Certified correlations of the spin-½ Kitaev–Heisenberg bond-alternating chain with a field along z

Each cell n ∈ ℤ has spins aₙ and bₙ of length ½ (ħ = 1), and

H = Σₙ [aₙ·bₙ − 0.5 (aˣₙbˣₙ + bᶻₙaᶻₙ₊₁) + 0.75 bₙ·aₙ₊₁ − 0.25 (aᶻₙ + bᶻₙ)].

Bound the mean of O = aˣₙbˣₙ, averaged over n, in every ground state, and then other correlations.

Bounds, including those on probabilities, are rounded outwards (lower ones down, upper ones up). Widths and probabilities come from the printed bounds.

The spectrum of O runs from −0.25 to 0.25. A matrix-product state of bond dimension χ = 48 has energy at most U = −0.6762 per cell. A ground state of H is a trial state for H + tΣₙO, so if that operator's energy is at least L(t), then t⟨O⟩ ≥ L(t) − U.

For t = 2, that operator is the sum of the translates of

K = 0.2 a₁·b₁ + 0.8 a₂·b₂ + 0.11 aˣ₁bˣ₁ + 1.39 aˣ₂bˣ₂ + 0.43 b₁·a₂ + 0.32 b₂·a₃ − 0.29 bᶻ₁aᶻ₂ − 0.21 bᶻ₂aᶻ₃ − 0.06 aᶻ₁ − 0.2 aᶻ₂ + 0.01 aᶻ₃ − 0.06 bᶻ₁ − 0.19 bᶻ₂.

The sectors of K begin at −1.161 for even parity under Π(−1)^(s − m) and −1.164 for odd. So ⟨O⟩ ≥ (−1.164 + 0.6762)/2 ≥ −0.244.

For t = −1, take

K = a₁·b₁ − 1.5 aˣ₁bˣ₁ + 0.75 b₁·a₂ − 0.5 bᶻ₁aᶻ₂ − (1/24) aᶻ₁ − (5/24) aᶻ₂ − 0.25 bᶻ₁.

The sectors of K begin at −0.578 for even parity and −0.60803 for odd. So ⟨O⟩ ≤ (−0.609 + 0.6762)/(−1) ≤ −0.067.

Averaged over translations, any state's density matrix on the consecutive sites a₁, b₁, a₂, b₂, a₃, b₃, a₄, b₄ (written a₁…b₄) has equal marginals on its first and last six spins. Minimizing the energy over all such matrices, at round values of t picked with hindsight from the optimization below, gives:

t | L(t) | ⟨O⟩
−0.5 | −0.593 | ≤ −0.166
−0.2 | −0.6402 | ≤ −0.180
−0.1 | −0.6603 | ≤ −0.159
0.2 | −0.7253 | ≥ −0.246
0.5 | −0.795 | ≥ −0.238
1 | −0.914 | ≥ −0.238

With t optimized for each side, and shown rounded, the interval closes as follows. Each row rests on separate certificates, which are not printed. Widths are fractions of the operator's spectral range.

best cluster tried of each length, by L(0) | L(0) | best t (lower, upper) | ⟨O⟩ | width | time
a₁b₁a₂ | −0.760 | 9.8, −1.15 | −0.25 to −0.076 | 35% | 0.04 s
a₁…b₂ | −0.729 | 9.2, −0.789 | −0.25 to −0.095 | 31% | 0.05 s
a₁…a₃ | −0.691 | 1.384, −0.53 | −0.242 to −0.128 | 23% | 0.08 s
a₁…b₃ | −0.691 | 1.384, −0.40 | −0.242 to −0.149 | 19% | 0.1 s
a₁…a₄ | −0.6814 | 0.60, −0.2167 | −0.236 to −0.181 | 11% | 0.3 s
a₁…b₄ | −0.6814 | 0.60, −0.26 | −0.236 to −0.182 | 11% | 3 s

Without any U, a₁…b₄ allows −0.25 to 0.25; with U = −0.337 (χ = 1), −0.25 to 0.147; with U = −0.652 (χ = 2), −0.25 to −0.118.

The same method bounds other means. The last two columns, from the density matrix that gives L(0) and from the trial state, are uncertified.

operator | spectral range | proved on a₁…b₄ | width | at L(0) | trial state
aₙ·bₙ | 1 | −0.703 to −0.573 | 13% | −0.650 | −0.672
aˣₙbˣₙ | 0.5 | −0.236 to −0.182 | 11% | −0.214 | −0.222
bₙ·aₙ₊₁ | 1 | −0.315 to −0.140 | 18% | −0.222 | −0.183
bᶻₙaᶻₙ₊₁ | 0.5 | −0.097 to −0.022 | 15% | −0.058 | −0.046
aᶻₙ | 1 | −0.106 to 0.107 | 21% | 0.001 | 0.001
aᶻₙbᶻₙ | 0.5 | −0.231 to −0.177 | 11% | −0.209 | −0.217
aʸₙbʸₙ | 0.5 | −0.243 to −0.203 | 8.0% | −0.227 | −0.233
bˣₙaˣₙ₊₁ | 0.5 | −0.105 to −0.038 | 13% | −0.070 | −0.059
bʸₙaʸₙ₊₁ | 0.5 | −0.134 to −0.055 | 16% | −0.094 | −0.079

These averages over n have consequences. The spins aₙ and bₙ are entangled for at least some n, as −0.573 < −0.25, the limit for separable states, and form a singlet with mean probability 82.3 to 95.3%. The term −0.5 aˣₙbˣₙ has a positive mean energy, at least 0.091. The term −0.5 bᶻₙaᶻₙ₊₁ has a positive mean energy, at least 0.011. The sign of ⟨aᶻₙ⟩ stays open.